Temple's bound with a proved gap for a nine-site piece of the triangular lattice in the Hubbard model

The sites, with one orbital each, lie on a triangular grid:

     1
   2   3   4
 5   6   7   8
       9

The 15 nearest-neighbour bonds are 1–2–3–4, 5–6–7–8, 1–3, 2–5, 2–6, 3–6, 3–7, 4–7, 4–8, 6–9 and 7–9. The Hamiltonian is H = −Σ tᵢⱼhᵢⱼ + U Σ nᵢ↑nᵢ↓, where hᵢⱼ = Σσ (c†ᵢσ cⱼσ + h.c.) hops along a bond. The hopping tᵢⱼ is 0.5 on 3–6, and 1 on the other bonds, with U = 1.

With seven electrons and total spin 1/2, this finite lattice model has 6,048 multiplets, with energies E₀ ≤ E₁ ≤ …. We bound E₀ from both sides, using only products of the Hamiltonian with vectors.

Bounds are rounded outwards: lower ones (including Temple's ρ) down, and upper ones (the mean energies) up. Differences and percentages come from the printed numbers.

Temple's inequality says that a state with mean energy m and variance σ² gives E₀ ≥ m − σ²/(ρ − m), provided that m < ρ ≤ E₁. It follows from ⟨(H − E₀)(H − ρ)⟩ ≥ 0. A Ritz value for E₁ is an upper bound, so it can't serve as ρ. But the repulsion is positive, so no level Eⱼ falls as U grows, and at U = 0 all are known. The one-electron levels are −3.5739, −1.8548, −1.2170, −0.2617, 0.5628, 1.2060, 1.4275, 1.7112 and 2. Listing their occupations from the lowest up, the free doublets begin:

level | occupations | energy
E₀ | 2221 | −13.5531
E₁ | 22201 | −12.7286
E₂ | 2212 | −12.5978
E₃ | 222001 | −12.0854
E₄ | 2122 | −11.9600
E₅ | 2220001 | −11.8639

The free E₁ gives ρ = −12.729, but at U = 1 the best trial state has m = −12.3448665, which is above it. So start from E₄ ≥ −11.961 and raise U in steps, with the start and the steps planned from the numerical low spectrum up to the final U. Eⱼ ≥ x means that at most j levels lie below x, so finding i of them in a window under x leaves at most j − i below the window, there and at all larger U. Residuals verify each value to 10⁻⁴ (0.1 s in all, without the planning).

U | known | eigenvalues found below that | conclusion
0.05 | E₄ ≥ −11.961 | −12.0182 | E₃ ≥ −12.019
0.4 | E₃ ≥ −12.019 | −12.0776 | E₂ ≥ −12.078
0.5 | E₂ ≥ −12.078 | −12.0933 | E₁ ≥ −12.094

So ρ = −12.094 is valid at U = 1, whereas such a chain from E₂ or E₃ is estimated to end near −12.66 or −12.15. The trial states are Lanczos vectors grown from the free ground doublet, which has Σ⟨nᵢ↑nᵢ↓⟩ = 0.1487 + 0.1552 + 0.1441 + 0.1352 + 0.1382 + 0.1721 + 0.1484 + 0.0992 + 0.1729 = 1.3140, and so m ≈ −13.5531 + 1×1.3140. The tridiagonal matrix begins with −12.24, −5.53, −4.40, −1.90, −1.20 on its diagonal and 0.79, 2.45, 3.59, 4.84 beside it. Lehmann's bound is Temple's for the vector of the same Krylov space that makes it highest. Widths are shares of the 0.106 that m gains in all.

Lanczos steps | m ≥ E₀ | σ² | ρ − m | Temple | width | Lehmann | width
0 | −12.2392 | 0.6185 | 0.1452 | −16.5 | 4020% | −16.5 | 4020%
1 | −12.330 | 0.0790 | 0.236 | −12.67 | 321% | −12.63 | 283%
2 | −12.3412 | 0.02023 | 0.2472 | −12.424 | 78% | −12.405 | 60%
3 | −12.34358 | 0.00636 | 0.24958 | −12.370 | 25% | −12.362 | 17%
4 | −12.3443 | 0.00224 | 0.2503 | −12.3533 | 8.5% | −12.3503 | 5.7%
6 | −12.3447 | 0.000514 | 0.2507 | −12.3468 | 2.0% | −12.3459 | 1.1%
8 | −12.34483 | 0.000131 | 0.25083 | −12.34536 | 0.50% | −12.34510 | 0.25%
10 | −12.344858 | 0.000039 | 0.250858 | −12.34502 | 0.15% | −12.344929 | 0.067%
12 | −12.3448665 | 0.0000125 | 0.2508665 | −12.344917 | 0.048% | −12.344887 | 0.019%

Taking E₀ ≈ −12.3448665, after one step the upper bound is off by 0.015 and Temple's by 0.33. The inequality allows the admixed states to sit at ρ, 0.251 above E₀, while their typical excitation energy σ²/(m − E₀) is 0.0790/0.015 ≈ 5.3. The numerical E₁ ≈ −11.517 in place of ρ would narrow Temple's last bracket by a factor of 3.30. Temple's last bound is −12.344917, and Lehmann's best gives −12.344887 ≤ E₀ ≤ −12.3448665. This doublet is nondegenerate, with the next at least 0.2508665 higher.